Barta's bound for the XXZ model on a polyhedron of 9 quadrilaterals and 4 pentagons

For 17 spins 1/2, H = Σ (−SᵢˣSⱼˣ − SᵢʸSⱼʸ + SᵢᶻSⱼᶻ) over 28 bonds: the path 1–2–…–17, 1–4, 1–12, 2–14, 3–6, 4–11, 5–8, 5–10, 7–14, 9–15, 10–16, 11–17, 13–17. Bound the lowest energy E with total Sᶻ = 1/2, and the step from E to the lowest energy with Sᶻ = 3/2.

Bounds are rounded outwards (lower ones down, upper ones up) unless marked “about”. Errors and the step's range come from the printed bounds.

Every exchange element is −1/2, though the graph has odd loops, so E ≥ min Hψ/ψ for any ψ > 0 on the 24,310 configurations with 8 spins down. If a counts antiparallel bonds, ψ = 1 has Hψ/ψ = 7 − a. As a is at most 26 and averages 28×2×8×9/(17×16) = 252/17, −19 ≤ E ≤ −7.823.

Take ψ = tᵃ with t = 1.27. Exchanging an antiparallel bond's spins adds −½t^(the change in a) to the diagonal energy. The worst configuration at 11 of the 21 values of a:
a | configurations | down spins of the worst | Hψ/ψ
26 | 2 | {1,3,5,7,9,11,13,16} | −6 − ½(2t⁻¹ + 4t⁻² + 8t⁻⁴ + 8t⁻⁵ + 4t⁻⁶) ≥ −11.253
24 | 8 | {1,3,5,7,9,11,13,15} | −5 − ½(t² + 2t⁻¹ + 4t⁻² + 3t⁻³ + 7t⁻⁴ + 5t⁻⁵ + 2t⁻⁶) ≥ −10.907
22 | 96 | {1,2,6,8,10,11,13,15} | −4 − ½(t + 2 + 3t⁻¹ + 7t⁻² + 6t⁻³ + 3t⁻⁴) ≥ −11.028
20 | 497 | {2,4,5,7,10,11,13,15} | −3 − ½(8t + 8t⁻² + 4t⁻⁵) ≥ −11.166
18 | 1608 | {1,3,4,7,9,10,13,16} | −2 − ½(4t² + 8 + 2t⁻¹ + 4t⁻²) ≥ −11.254
16 | 3369 | {3,4,7,9,10,11,13,14} | −1 − ½(2t³ + 2t² + 4t + 8) ≥ −11.202
14 | 3956 | {1,3,6,8,9,12,13,15} | −½(2t⁵ + 2t² + 6t + 4) ≥ −10.727
12 | 2010 | {1,2,7…12} | 1 − ½(2t⁴ + 4t³ + 4t² + 2t) ≥ −10.195
10 | 582 | {1,2,4,5,8,9,10,11} | 2 − ½(2t⁵ + 2t⁴ + 3t³ + t² + t + 1) ≥ −8.920
8 | 78 | {1,4,5,8…12} | 3 − ½(4t⁵ + 4t⁴) ≥ −8.811
6 | 4 | {1…8} | 4 − ½(2t⁶ + 2t⁴ + 2t³) ≥ −4.846
The other values of a give at least −11.095, so E ≥ −11.254. Raising t worsens the row a = 18, and lowering it a = 26. Numerically, those values of a hold 12% and 3.6% of the true state's weight.

For comparison, H is half the sum of the stars of 3 and 4 bonds around every site, with the minima −(3 + 2)/4 and −(4 + 2)/4, so E ≥ ½(−12×1.25 − 5×1.5) = −11.25.

The eigenvector certifies −10.09291 ≤ E ≤ −10.09290. Barta's and Rayleigh's bounds, each optimized, with parameters counted after symmetry and errors relative to that upper end:
  tᵃ (1 parameter): −11.254 (12%) and −9.866 (2.2%)
  a factor per bond and site (8 parameters, 0.1 s): −10.962 (8.6%) and −9.905 (1.9%)
  + pairs at distance 2 (17 parameters, 0.2 s): −10.861 (7.6%) and −10.004 (0.88%)
  + all pairs (23 parameters, 0.5 s): −10.663 (5.6%) and −10.029 (0.63%)
Rayleigh's best t is about 1.360, and at its unrounded value Barta's bound is about −13.2.

With 7 spins down, such functions give [−10.038, −9.401]. So by them alone the step lies between −10.038 + 10.029 = −0.009 and −9.401 + 10.663 = 1.262, which doesn't even show its sign. That sector's eigenvector certifies [−9.43793, −9.43792], and the two eigenvectors narrow the difference to [0.65497, 0.65499].